Raising a lower bound for paired electrons, one operator at a time: 6 electrons in 7 orbitals of silylacetylene with its C2–C1–H4 angle at 135°

Silylacetylene (C₂H₄Si, SMILES C#C[SiH3], with its heavy atoms numbered from the left), with its C2–C1–H4 angle set to 135°. Its heavy atoms lie in the xy plane. Bond lengths in Å: C1–C2 1.20; C2–Si 1.85. We keep 6 electrons in 7 localized RHF/6-31G* orbitals, and freeze the other 24. Filled in the mean field: 1 = σ(C1–C2), 2 = σ(C2–Si), 3 = πz(C1–C2). Empty: 4 = π*(C1–C2), 5 = πz*(C1–C2), 6 = σ*(C2–Si), 7 = σ*(C1–C2).

We keep only the states in which every orbital is empty or holds a pair (seniority zero), so that each orbital is a pseudospin. Let b_p remove the pair from orbital p, and n_p = b_p†b_p. Operators on different orbitals commute, b_p b_p = 0 and b_p b_p† = 1 − n_p. Then H = Σ ε_p n_p + Σ_(p<q) [V_pq n_p n_q + K_pq (b_p†b_q + b_q†b_p)], where ε is the energy of a pair, V the repulsion of two pairs and K the exchange integral. It is defined by these rounded values, in millihartree, and any others are zero.
ε1 = −6361, ε2 = −5049, ε3 = −4783, ε4 = −4342, ε5 = −4121, ε6 = −2894, ε7 = −3162
V12 = 1579, V13 = 1998, V14 = 2101, V15 = 2093, V16 = 1230, V17 = 2583, V23 = 1500, V24 = 1635, V25 = 1539, V26 = 1676, V27 = 1650, V34 = 1771, V35 = 1661, V36 = 1177, V37 = 2048, V45 = 1877, V46 = 1272, V47 = 2123, V56 = 1200, V57 = 2118, V67 = 1284
K12 = 17, K13 = 82, K14 = 32, K15 = 30, K16 = 7, K17 = 129, K23 = 25, K24 = 39, K25 = 34, K26 = 97, K27 = 24, K34 = 14, K35 = 133, K36 = 8, K37 = 32, K45 = 21, K46 = 16, K47 = 50, K56 = 14, K57 = 48, K67 = 11

E₀ is the lowest energy of this H for 3 pairs. Leaving out states can only raise the energy, so a lower bound for this H is not one for the whole active space. ⟨H⟩ is linear in the moments, the expectation values of normal-ordered products. As H is real, we can take the state to be real, so that a product and its adjoint have the same moment. Minimizing ⟨H⟩ over all values of the moments that meet a chosen set of necessary conditions is a semidefinite program, and gives a lower bound (the moment or sum-of-squares hierarchy, or bootstrap).

The conditions that we impose are:
- Products of occupations have the moments of some probability distribution over determinants with 3 pairs. Any other moment has the box bounds ±0.5.
- The square O†O has ⟨O†O⟩ ≥ 0 for every real combination O of the operators in a chosen basis, so that their moment matrix ⟨A†B⟩ is positive semidefinite. The basis can hold products of b, b† and n on up to two orbitals. The matrix has a block for each change in the number of pairs: b (with nb), b† (with nb†), b†b (with 1, n and nn), bb and b†b†. A moment enters the program when it first appears in H or in a condition, so a larger basis can bring new unknowns. So we test a candidate on the known part of its matrix, leaving out the operators whose products with it are new moments.

This H is small enough to diagonalize, so we do that first. To make a trial state, we take the main kets of the exact lowest state, and optimize and round their amplitudes. This trial state, which we don't normalize, gives an upper bound. Its kets list the orbitals that hold a pair.
ψ = 500|1 2 3⟩ − 80|1 2 5⟩ − 32|1 3 6⟩ − 19|2 3 7⟩ − 12|1 3 4⟩ − 9|1 3 5⟩ − 8|2 3 4⟩ − 6|1 2 4⟩ + 5|1 5 6⟩ − 4|2 3 5⟩ − 4|1 2 7⟩ − 3|1 3 7⟩ + 3|2 5 7⟩ + 2|1 4 5⟩ + |3 6 7⟩
Its energy is U ≈ −11151.340, and its correlation energy, counted from its first ket, is 35. The orbitals hold 2.00, 1.99, 1.95, 0.00, 0.05, 0.01 and 0.00 electrons. By the gap we mean U minus the lower bound, and by a gain or loss a rise or fall of the lower bound. We also use E₀ to judge our progress and decide when to stop.

We start with these operators in the basis:
Block b: b1, b2, b3, b4, b5, b6, b7
Block b†: b1†, b2†, b3†, b4†, b5†, b6†, b7†
The bound is then −11151.749.

At each step we look for single operators or small groups that would rule out the current minimizer, and shortlist them, mainly by cheap estimates that use ψ. We try each candidate by solving again, and keep the one that raises the bound most per operator. Those that we show or work through are picked afterwards: the winner, and a sample that favours large gains and violations. Choices are made before rounding, and ties or very near ties are broken arbitrarily. Gains, losses and computed bounds follow from the rounded gaps, so a very small gain or loss shows as zero. Moments, matrix entries, weights and other diagnostics are each rounded from unrounded values, so they can disagree in the last digits, or show as zero when small. Numbers are computed in floating point unless they are called proved. Proved bounds are rounded outwards, and the windows between them come from the printed numbers, as do percentages. By the minimizer we mean the optimal moments, taken near their analytic centre if they aren't unique.

The dual solution is a certificate: it writes ⟨H⟩ as the bound plus nonnegative terms, such as weighted squares. A term's slack is its value in ψ, so the slacks add up to the gap and show where the bound, or ψ, falls short. In a tight certificate, an operator's square can therefore have a large weight only if the operator nearly annihilates ψ. A certificate's split into squares isn't unique, so squares that we quote in different places can come from different splits. If a square averages to −v at the minimizer, forcing it up to zero should raise the bound by about kv²/2, where k is its stiffness. A new operator often gains more than that, since it allows other squares too. One extra solve gives the stiffness of every square: 1/k = gᵀ(∇²Φ)⁻¹g, where g is the gradient of that average with respect to the independent moments, and Φ = −μ Σ log det is the interior-point solver's barrier, summed over the blocks and scalar inequalities, at the central path's point with μ = gap/200.

Step 1. The gap is 0.409. We try 14 candidates, and show 9.
Slack in each block or other part of the certificate, leaving out any that rounds to zero: determinants 0.255, b 0.101, b† 0.053.
(a) The minimizer has ⟨n1n7⟩ = 0.0007 (0.0001 in ψ). For A = n7b1† and B = b7†,
⟨A†A⟩ = ⟨n7⟩ − ⟨n1n7⟩ = 0.00091
⟨A†B⟩ = ⟨b1†b7⟩ = −0.039, ⟨B†B⟩ = 1 − ⟨n7⟩ = 1.00
So O = A + 0.04B has ⟨O†O⟩ = −0.00061, against 0.000007 in ψ.
Adding n7b1† would bring in 5 new moments, and give the enlarged matrix the lowest eigenvalue −0.00086, whose eigenvector's square has stiffness 45000, which suggests a gain of 0.017. It gains 0.012.
(b) The minimizer has ⟨n1n7⟩ = 0.00071 (0.0001 in ψ), ⟨n1⟩ = 1.00, ⟨n7⟩ = 0.00161 and ⟨b1†b7⟩ = −0.0386. For O = b7 − 0.7 n1b7 + 0.04 b1,
⟨O†O⟩ = ⟨n7⟩ + 0.49⟨n1n7⟩ + 0.0016⟨n1⟩ − 1.4⟨n1n7⟩ + 0.08⟨b1†b7⟩ = 0.00161 + 0.00035 + 0.00160 − 0.00099 − 0.00309 = −0.00052, against 0.000015 in ψ.
Adding n1b7 would bring in 5 new moments, and give eigenvalue −0.00035 and stiffness 300000, so we expect 0.018. It gains 0.012.
Gains from other candidates: the constant and b1†b7 → 0.012; the constant, b2†b3 and b3†b5 → 0.016; n3 and b3†b5 → 0.034; n5b3† → 0.034; n3b5 → 0.034; n1b2† and n2b1† → 0.005; n2b1† → 0.003.
We keep n5b3†. To see why n5b3† and b5† go together, note that n5b3†|1 2 5⟩ = b5†|1 2 3⟩. These kets have amplitudes −80 and 500 in ψ, so they cancel in n5b3† + 0.16 b5†. Its square averages to 0.00001 in ψ, against 0.025 for n5b3† alone. The new certificate has n5b3† in the square of n5b3† + 0.16 b5†, with weight 59.

Step 2. The gap is 0.375. We try 17 candidates, and show 7.
Terms with most slack, taking at most one from each block: 16⟨n1n3n6⟩ has 0.06; 247⟨n2n3n4⟩ has 0.06; the square of b7 + 0.79 b5 + 0.61 b6 + 0.4 b4 + … with weight 514 has 0.06.
(a) For A = b1†b2, B = n1 and C = n1n2,
⟨A†A⟩ = ⟨n2⟩ − ⟨n1n2⟩ = 0
⟨A†B⟩ = ⟨b1†b2⟩ = 0.00105, ⟨B†B⟩ = ⟨n1⟩ = 0.9981
⟨A†C⟩ = 0, ⟨B†C⟩ = ⟨n1n2⟩ = 0.9948, ⟨C†C⟩ = ⟨n1n2⟩ = 0.9948
So O = A − 0.3B + 0.3C has ⟨O†O⟩ = −0.00033, against 0.0018 in ψ.
Adding n1, b1†b2 and n1n2 would give eigenvalue −0.00028 and stiffness 160000, so we expect 0.006. They gain 0.005.
(b) The minimizer has ⟨n5b3†b4⟩ = −0.00041 (−0.00007 in ψ; coefficient 0 in ⟨H⟩), ⟨n3⟩ = 0.975, ⟨n4⟩ = 0.00108, ⟨n5⟩ = 0.02544, ⟨n3n5⟩ = 0.00038, ⟨b3†b4⟩ = −0.0122, ⟨b3†b5⟩ = −0.1563 and ⟨b4†b5⟩ = 0.00254. For O = b5 − 0.8 b4 − 0.8 n5b3 + 0.15 b3,
⟨O†O⟩ = ⟨n5⟩ + 0.64⟨n4⟩ + 0.64⟨n3n5⟩ + 0.0225⟨n3⟩ − 1.6⟨b4†b5⟩ + 0.3⟨b3†b5⟩ + 1.28⟨n5b3†b4⟩ − 0.24⟨b3†b4⟩ − 0.24⟨n3n5⟩ = 0.04831 (diagonal) − 0.04864 (cross terms) = −0.00033, against 0.00013 in ψ.
Adding n5b3 would give eigenvalue −0.00028 and stiffness 2200, so we expect less than 0.001. It gains 0.030.
Gains from other candidates: b5†b3, n5 and b5†b6 → 0.009; n5b6 → 0.012; n5b1† → 0.001; n3b2† → 0.002; n5b2† → 0.001.
We keep n5b3. The new certificate has n5b3 in the square of b5 − 0.32 n5b3 + 0.16 b3 + …, with weight 748.

Step 3. The gap is 0.345. We try 17 candidates, and show 5.
(a) The minimizer has ⟨n5n6⟩ = 0.00401 (0.000 in ψ), ⟨b5†b6⟩ = 0.00213 (0.0011 in ψ; coefficient 28 in ⟨H⟩, counting every term with this moment), ⟨n3⟩ = 0.975, ⟨n5⟩ = 0.0254, ⟨n6⟩ = 0.0043, ⟨b3†b5⟩ = −0.1561, ⟨b3†b6⟩ = −0.0063 and ⟨n5b3†b6⟩ = −0.0002. For O = b5 − 0.9 b6 + 0.8 n5b6 + 0.15 b3,
⟨O†O⟩ = ⟨n5⟩ + 0.81⟨n6⟩ + 0.64⟨n5n6⟩ + 0.0225⟨n3⟩ − 1.8⟨b5†b6⟩ + 0.3⟨b3†b5⟩ − 1.44⟨n5n6⟩ − 0.27⟨b3†b6⟩ + 0.24⟨n5b3†b6⟩ = 0.05339 (diagonal) − 0.05479 (cross terms) = −0.00140, against 0.0017 in ψ.
Adding n5b6 would bring in 4 new moments, and give eigenvalue −0.00059 and stiffness 800000, so we expect 0.14. It gains 0.050.
(b) The minimizer has ⟨n2n5⟩ = 0.021 (0.025 in ψ). For A = b3†b5† and B = b2†b5†,
⟨A†A⟩ = 1 − ⟨n3⟩ − ⟨n5⟩ + ⟨n3n5⟩ = 0.00028
⟨A†B⟩ = ⟨b2†b3⟩ − ⟨n5b2†b3⟩ = 0.00075, ⟨B†B⟩ = 1 − ⟨n2⟩ − ⟨n5⟩ + ⟨n2n5⟩ = 0.0008
So O = A − 0.7B has ⟨O†O⟩ = −0.00038, against 0.0020 in ψ.
Adding b2†b5† and b3†b5† would give eigenvalue −0.00025 and stiffness 290000, so we expect 0.009. They gain 0.011.
(c) For A = n2b1† and B = b2†,
⟨A†A⟩ = ⟨n2⟩ − ⟨n1n2⟩ = 0
⟨A†B⟩ = ⟨b1†b2⟩ = 0.00103, ⟨B†B⟩ = 1 − ⟨n2⟩ = 0.0052
So O = A − 0.2B has ⟨O†O⟩ = −0.00020, against 0.0016 in ψ.
Adding n2b1† would bring in 6 new moments, and give eigenvalue −0.00022 and stiffness 110000, so we expect 0.003. It gains 0.003.
Gains from other candidates: b5†b3, n5 and b5†b6 → 0.050; n5b2† → 0.011.
We keep n5b6.

Step 4. The gap is 0.295. We try 22 candidates, and show 9.
add | lowest eigenvector of the enlarged matrix | eigenvalue −v | eigenvector's square in ψ | k | kv²/2 | gain
b1†b6, n5, n1n5 | 0.9 b1†b6 − 0.3 n1n5 − 0.3 n5 | −0.016 | 0.011 | 190 | 0.024 | 0.019
b1†b6, n1n5 | 0.8 b1†b6 − 0.5 n1n5 | −0.014 | 0.0071 | 320 | 0.031 | 0.019
n5b1 | 0.6 n5b6 − 0.6 n5b1 + 0.5 b6 + 0.05 n5b3 + … | −0.022 | 0.010 | 150 | 0.036 | 0.022
n5b4 | 0.7 b4 − 0.5 n5b4 − 0.3 b6 + 0.3 n5b6 + … | −0.00016 | 0.00012 | 1700000 | 0.022 | 0.036
n6b4 | 0.7 b4 − 0.6 n6b4 + 0.4 n5b6 − 0.3 b6 | −0.000030 | 0.00021 | 2100000 | 0.001 | 0.002
n6b7 | 0.6 b7 + 0.6 n5b6 − 0.5 n6b7 − 0.2 b6 | −0.00027 | 0.00065 | 240000 | 0.009 | 0.008
n7b6 | 0.8 n5b6 − 0.4 n7b6 + 0.4 b7 − 0.1 b6 | −0.00012 | 0.00032 | 230000 | 0.002 | 0.004
n5b6† | 0.7 b1† − 0.5 n5b6† − 0.4 b2† + 0.03 b7† + … | −0.018 | 0.0074 | 210 | 0.034 | 0.023
b1b5, b5b6 | 0.8 b5b6 − 0.5 b1b5 | −0.014 | 0.0072 | 330 | 0.032 | 0.020
We keep n5b4. The new certificate has n5b4 in the square of b5 + 0.67 n5b4 − 0.66 b4 + 0.15 b3 + …, with weight 411.

Step 5. The gap is 0.259. We try 23 candidates, and show 10.
Slack by part: determinants 0.124, b 0.085, b† 0.050.
Terms with most slack: 42⟨n2n3n7⟩ has 0.06; the square of b7 + 0.73 b6 + 0.27 b4 + 0.26 b5 + … with weight 674 has 0.05; the square of b1† + 0.64 b2† + 0.09 b3† + 0.04 b6† + … with weight 731 has 0.039.
(a) The minimizer has ⟨n5b1†b6⟩ = 0.021 (0.000 in ψ; coefficient 0 in ⟨H⟩), ⟨n1⟩ = 0.998, ⟨n5⟩ = 0.025 and ⟨n5n6⟩ = 0.001. For O = b1† − 0.6 n5b6†,
⟨O†O⟩ = [1 − ⟨n1⟩] + 0.36[⟨n5⟩ − ⟨n5n6⟩] − 1.2⟨n5b1†b6⟩ = 0.0020 + 0.0086 − 0.0252 = −0.0146, against 0.011 in ψ.
Adding n5b6† would give eigenvalue −0.013 and stiffness 230, so we expect 0.019. It gains 0.018.
(b) The minimizer has ⟨n1n5⟩ = 0.025. For O = n5b6 − 0.6 n5b1,
⟨O†O⟩ = ⟨n5n6⟩ + 0.36⟨n1n5⟩ − 1.2⟨n5b1†b6⟩ = 0.0010 + 0.0090 − 0.0252 = −0.0152, against 0.0092 in ψ.
Adding n5b1 would bring in the new moments ⟨n5b1†b2⟩ and ⟨n5b1†b7⟩, and give eigenvalue −0.019 and stiffness 180, so we expect 0.032. It gains 0.016.
Gains from other candidates: b1†b5 and b6†b5 → 0.011; b1†b6 and n5 → 0.011; b1†b6 and n1n5 → 0.011; n5b2 → 0.017; n5b1†, n6b1† and n5b6† → 0.022; n5b4† → 0.010; n4b7† and n7b4† → 0.006; b1b5 and b5b6 → 0.012.
We keep n5b6†. The new certificate has n5b6† in the square of b1† − 0.93 b2† + 0.79 n5b3† − 0.004 n5b6† + …, with weight 87.

Step 6. The gap is 0.241. We try 17 candidates, and show 9.
add | eigenvector | −v | in ψ | k | kv²/2 | gain
n4, b4†b7, n4n7 | 0.7 n4 − 0.6 b4†b7 − 0.5 n4n7 | −0.00041 | 0.00031 | 290000 | 0.024 | 0.012
b7†b4, n7, n4n7 | 0.8 b7†b4 − 0.5 n7 + 0.3 n4n7 | −0.00048 | 0.00034 | 230000 | 0.026 | 0.012
n4b7 | 0.6 b7 − 0.6 n4b7 − 0.5 b4 − 0.2 n5b4 | −0.000070 | 0.00032 | 930000 | 0.002 | 0.003
n5b1 | 0.7 n5b4 + 0.6 b4 + 0.2 n5b1 − 0.2 b6 + … | −0.0010 | 0.0011 | 1500 | 0.001 | 0.001
n7b4 | 0.7 b4 − 0.6 n7b4 − 0.4 b7 − 0.07 n5b4 | −0.00020 | 0.00027 | 710000 | 0.014 | 0.009
n5b1† | 0.8 b3† + 0.4 n5b1† − 0.4 b1† + 0.1 b5† + … | −0.000044 | 0.000087 | 2500000 | 0.002 | 0.004
n5b4† | b1† − 0.1 b3† + 0.1 n5b4† − 0.07 n5b3† + … | −0.00049 | 0.00057 | 5800 | 0.001 | 0.002
n4b7†, n7b4† | 0.8 n4b7† − 0.6 n7b4† | −0.00059 | 0.00038 | 170000 | 0.030 | 0.012
b1b5, b4b5 | b4b5 + 0.2 b1b5 | −0.00050 | 0.00062 | 5200 | 0.001 | 0.001
We keep n7b4. The new certificate has n7b4 in the square of b4 − n7b4 − 0.55 b7 − 0.17 n5b4, with weight 24.

Step 7. The gap is 0.232. We try 28 candidates, and show 10.
(a) The minimizer has ⟨n4n7⟩ = 0.00054 (0.0000 in ψ), ⟨n7b1†b4⟩ = 0.0056 (0.000 in ψ; coefficient 0 in ⟨H⟩), ⟨n1⟩ = 1.00, ⟨n4⟩ = 0.00107, ⟨n1n4⟩ = 0.00039, ⟨b1†b4⟩ = −0.0165 and ⟨n1n4n7⟩ = 0. For O = b4 − n7b4 − 0.8 n1b4 + 0.02 b1,
⟨O†O⟩ = ⟨n4⟩ + ⟨n4n7⟩ + 0.64⟨n1n4⟩ + 0.0004⟨n1⟩ − 2⟨n4n7⟩ − 1.6⟨n1n4⟩ + 0.04⟨b1†b4⟩ + 1.6⟨n1n4n7⟩ − 0.04⟨n7b1†b4⟩ = 0.00226 (diagonal) − 0.00259 (cross terms) = −0.00033, against 0.000056 in ψ.
Adding n1b4 would bring in 7 new moments, and give eigenvalue −0.00013 and stiffness 2900000, so we expect 0.025. It gains 0.030.
(b) The minimizer has ⟨n7b2†b4⟩ = −0.021 (0.000 in ψ; coefficient 0 in ⟨H⟩) and ⟨n2n7⟩ = 0.001. For O = n7b2 + n7b4,
⟨O†O⟩ = ⟨n2n7⟩ + ⟨n4n7⟩ + 2⟨n7b2†b4⟩ = 0.001 + 0.001 − 0.042 = −0.040, against 0.0015 in ψ.
Adding n7b2 would bring in 7 new moments, and give eigenvalue −0.029 and stiffness 77, so we expect 0.032. It gains 0.010.
(c) The minimizer has ⟨n7⟩ = 0.002. For O = b2†b7 + b4†b7,
⟨O†O⟩ = [⟨n7⟩ − ⟨n2n7⟩] + [⟨n7⟩ − ⟨n4n7⟩] + 2⟨n7b2†b4⟩ = 0.001 + 0.001 − 0.042 = −0.040, against 0.0016 in ψ.
Adding b2†b7 and b4†b7 would give eigenvalue −0.020 and stiffness 160, so we expect 0.032. They gain 0.010.
Gains from other candidates: n5b7 → 0.005; n7b6 → 0.011; n5b1† → 0.007; n7b1† → 0.019; n5b4† → 0.004; n7b4† → 0.014; b2b7 and b4b7 → 0.010.
We keep n1b4. The new certificate has n1b4 in the square of b4 − n1b4 − 0.95 n7b4 − 0.39 n5b4 + …, with weight 213.

Step 8. The gap is 0.202. We try 31 candidates, and show 9.
(a) The minimizer has ⟨n1n5⟩ = 0.0239 (0.0252 in ψ). For A = b3†, B = b1†, C = n5b1† and D = b5†,
⟨A†A⟩ = 1 − ⟨n3⟩ = 0.02537
⟨A†B⟩ = ⟨b1†b3⟩ = 0.00169, ⟨B†B⟩ = 1 − ⟨n1⟩ = 0.00181
⟨A†C⟩ = ⟨n5b1†b3⟩ = 0.00114, ⟨B†C⟩ = ⟨n5⟩ − ⟨n1n5⟩ = 0.00157, ⟨C†C⟩ = ⟨n5⟩ − ⟨n1n5⟩ = 0.00157
⟨A†D⟩ = ⟨b3†b5⟩ = −0.1563, ⟨B†D⟩ = ⟨b1†b5⟩ = −0.0072, ⟨C†D⟩ = ⟨b1†b5⟩ = −0.0072, ⟨D†D⟩ = 1 − ⟨n5⟩ = 0.975
So O = A − 0.9B + 0.8C + 0.16D has ⟨O†O⟩ = −0.00046, against 0.00069 in ψ.
Adding n5b1† would bring in the new moments ⟨n5b1†b2⟩ and ⟨n5b1†b7⟩, and give eigenvalue −0.00020 and stiffness 600000, so we expect 0.012. It gains 0.010.
(b) The minimizer has ⟨n7b3†b4⟩ = 0.0069 (0.000 in ψ; coefficient 0 in ⟨H⟩), ⟨n3n7⟩ = 0.000 and ⟨n4n7⟩ = 0.000. For O = b3b7 − b4b7,
⟨O†O⟩ = ⟨n3n7⟩ + ⟨n4n7⟩ − 2⟨n7b3†b4⟩ = 0.0000 + 0.0000 − 0.0138 = −0.0138, against 0.0014 in ψ.
Adding b3b7 and b4b7 would give eigenvalue −0.0067 and stiffness 680, so we expect 0.015. They gain 0.004.
(c) For O = n7b3 − n7b4,
⟨O†O⟩ = ⟨n3n7⟩ + ⟨n4n7⟩ − 2⟨n7b3†b4⟩ = 0.0000 + 0.0000 − 0.0138 = −0.0138, against 0.0014 in ψ.
Adding n7b3 would bring in 6 new moments, and give eigenvalue −0.0093 and stiffness 340, so we expect 0.015. It gains 0.004.
Gains from other candidates: b1†b3 and b1†b4 → 0.003; b3†b4 and n3n7 → 0.004; n5b1 → 0.006; n6b4 → 0.009; n7b2 → 0.004; n7b4† → 0.006.
We keep n5b1†.

Step 9. The gap is 0.192. We try 31 candidates, and show 11.
Slack by part: determinants 0.058, b 0.053, b† 0.081.
Terms with most slack: the square of b1† + 0.66 b2† − 0.39 n5b3† + 0.31 b3† + … with weight 732 has 0.052; the square of b7 + 0.5 b6 + 0.38 b5 + 0.28 b4 + … with weight 655 has 0.029; 17⟨n2n3n7⟩ has 0.024.
(a) The minimizer has ⟨n7b3†b4⟩ = 0.0075 (0.000 in ψ; coefficient 0 in ⟨H⟩), ⟨n4⟩ = 0.001, ⟨n3n4⟩ = 0.001 and ⟨n3n7⟩ = 0.001. For O = b3†b4 − 0.9 n3n7,
⟨O†O⟩ = [⟨n4⟩ − ⟨n3n4⟩] + 0.81⟨n3n7⟩ − 1.8⟨n7b3†b4⟩ = 0.0000 + 0.0008 − 0.0135 = −0.0127, against 0.0013 in ψ.
Adding b3†b4 and n3n7 would give eigenvalue −0.0067 and stiffness 660, so we expect 0.015. They gain 0.005.
(b) The minimizer has ⟨n7b2†b4⟩ = −0.009 (0.000 in ψ; coefficient 0 in ⟨H⟩), ⟨n2n7⟩ = 0 and ⟨n4n7⟩ = 0.000. For O = n7b2 + n7b4,
⟨O†O⟩ = ⟨n2n7⟩ + ⟨n4n7⟩ + 2⟨n7b2†b4⟩ = 0.0000 + 0.0000 − 0.0180 = −0.0180, against 0.0015 in ψ.
Adding n7b2 would bring in 8 new moments, and give eigenvalue −0.013 and stiffness 66, so we expect 0.006. It gains 0.006.
(c) The minimizer has ⟨n5b1†b7⟩ = −0.0088 (−0.001 in ψ; coefficient 0 in ⟨H⟩), ⟨n5b1†b4⟩ = −0.0048 (0.000 in ψ; coefficient 0 in ⟨H⟩), ⟨n7⟩ = 0.0016, ⟨n1n5⟩ = 0.025, ⟨n4n5⟩ = 0.0001 and ⟨n5b4†b7⟩ = 0.0002. For O = b7 + 0.8 n5b4 + 0.5 n5b1,
⟨O†O⟩ = ⟨n7⟩ + 0.64⟨n4n5⟩ + 0.25⟨n1n5⟩ + 1.6⟨n5b4†b7⟩ + ⟨n5b1†b7⟩ + 0.8⟨n5b1†b4⟩ = 0.0016 + 0.0001 + 0.0063 + 0.0003 − 0.0088 − 0.0038 = −0.0043, against 0.0069 in ψ.
Adding n5b1 would bring in the new moment ⟨n5n7b1†b4⟩, and give eigenvalue −0.0037 and stiffness 820, so we expect 0.006. It gains 0.014.
Gains from other candidates: b3†b7 and b4†b7 → 0.005; n1b3 → 0.005; n7b3 → 0.006; n1b4† → 0.008; n7b4† → 0.008; b2b7 and b4b7 → 0.006; b3b7 and b4b7 → 0.006; b1†b3† and b1†b4† → 0.005.
We keep n5b1.

In tables, O combines the new operators, and perhaps some already in the basis, so that its square has a negative average at the minimizer.

Steps 10 and 11, showing only what we keep:
step | gap | add | O | ⟨O†O⟩ | in ψ | gain
10 | 0.178 | n6b4 | b4 − 0.9 n6b4 − 0.4 b6 | −0.00015 | 0.00039 | 0.008
11 | 0.170 | n2b4 | b4 − n6b4 − 0.8 n2b4 + 0.03 b2 | −0.000082 | 0.000053 | 0.012

With 11 operators added, the bound is −11151.498 and the gap is 0.158. We stop here, because little is left to gain in this way.

Gains from completing one block: b†b → 0.085; b → 0.084; b† → 0.084; bb → 0.033; b†b† → 0.000.
Putting every allowed operator into the basis would leave a gap of 0.073.

To see which of the first 10 choices still matter, we take each out of the final basis in turn:
operators | gain when added | loss if removed now
n5b3† | 0.034 | 0.033
n5b3 | 0.030 | 0.021
n5b6 | 0.050 | 0.043
n5b4 | 0.036 | 0.033
n5b6† | 0.018 | 0.000
n7b4 | 0.009 | 0.062
n1b4 | 0.030 | 0.049
n5b1† | 0.010 | 0.019
n5b1 | 0.014 | 0.013
n6b4 | 0.008 | 0.020

The sum-of-squares certificate for the conditions that we chose, rounded to rational numbers and verified in exact arithmetic, proves E₀ ≥ −11151.499. These are some of its main squares:
weight | operator | slack
2225 | b7 + 0.04 n7b4 + 0.04 b1 + … | 0.016
1084 | b1† + 0.07 b3† + 0.04 b7† + … | 0.027
809 | b5 − 0.29 n5b3 + 0.21 n5b4 + 0.16 b3 + … | 0.008
795 | b2† + 0.06 b6† + 0.03 b3† + … | 0.020
695 | b6 + 0.08 n6b4 + 0.06 b2 + 0.05 n5b4 + … | 0.025
107 | n5b3† − 0.99 b3† − 0.31 n5b1† + … | 0.003
Note that b7|2 3 7⟩ = b1|1 2 3⟩. These kets have amplitudes −19 and 500 in ψ, so they cancel in b7 + 0.038 b1. Its square averages to 0.00010 in ψ, against 0.0015 for b7 alone.
Note that b1†|2 3 7⟩ = b7†|1 2 3⟩. These kets have amplitudes −19 and 500 in ψ, so they cancel in b1† + 0.038 b7†. Its square averages to 0.00031 in ψ, against 0.0017 for b1† alone.
Note that b5|1 2 5⟩ = b3|1 2 3⟩. These kets have amplitudes −80 and 500 in ψ, so they cancel in b5 + 0.16 b3. Its square averages to 0.00039 in ψ, against 0.025 for b5 alone.

With the trial state, we have proved −11151.499 ≤ E₀ ≤ −11151.339, a window of 0.160, or 0.46% of ψ's correlation energy. Our earlier diagonalization gave E₀ ≈ −11151.412, so the lower bound is off by 0.087 and the upper by 0.073.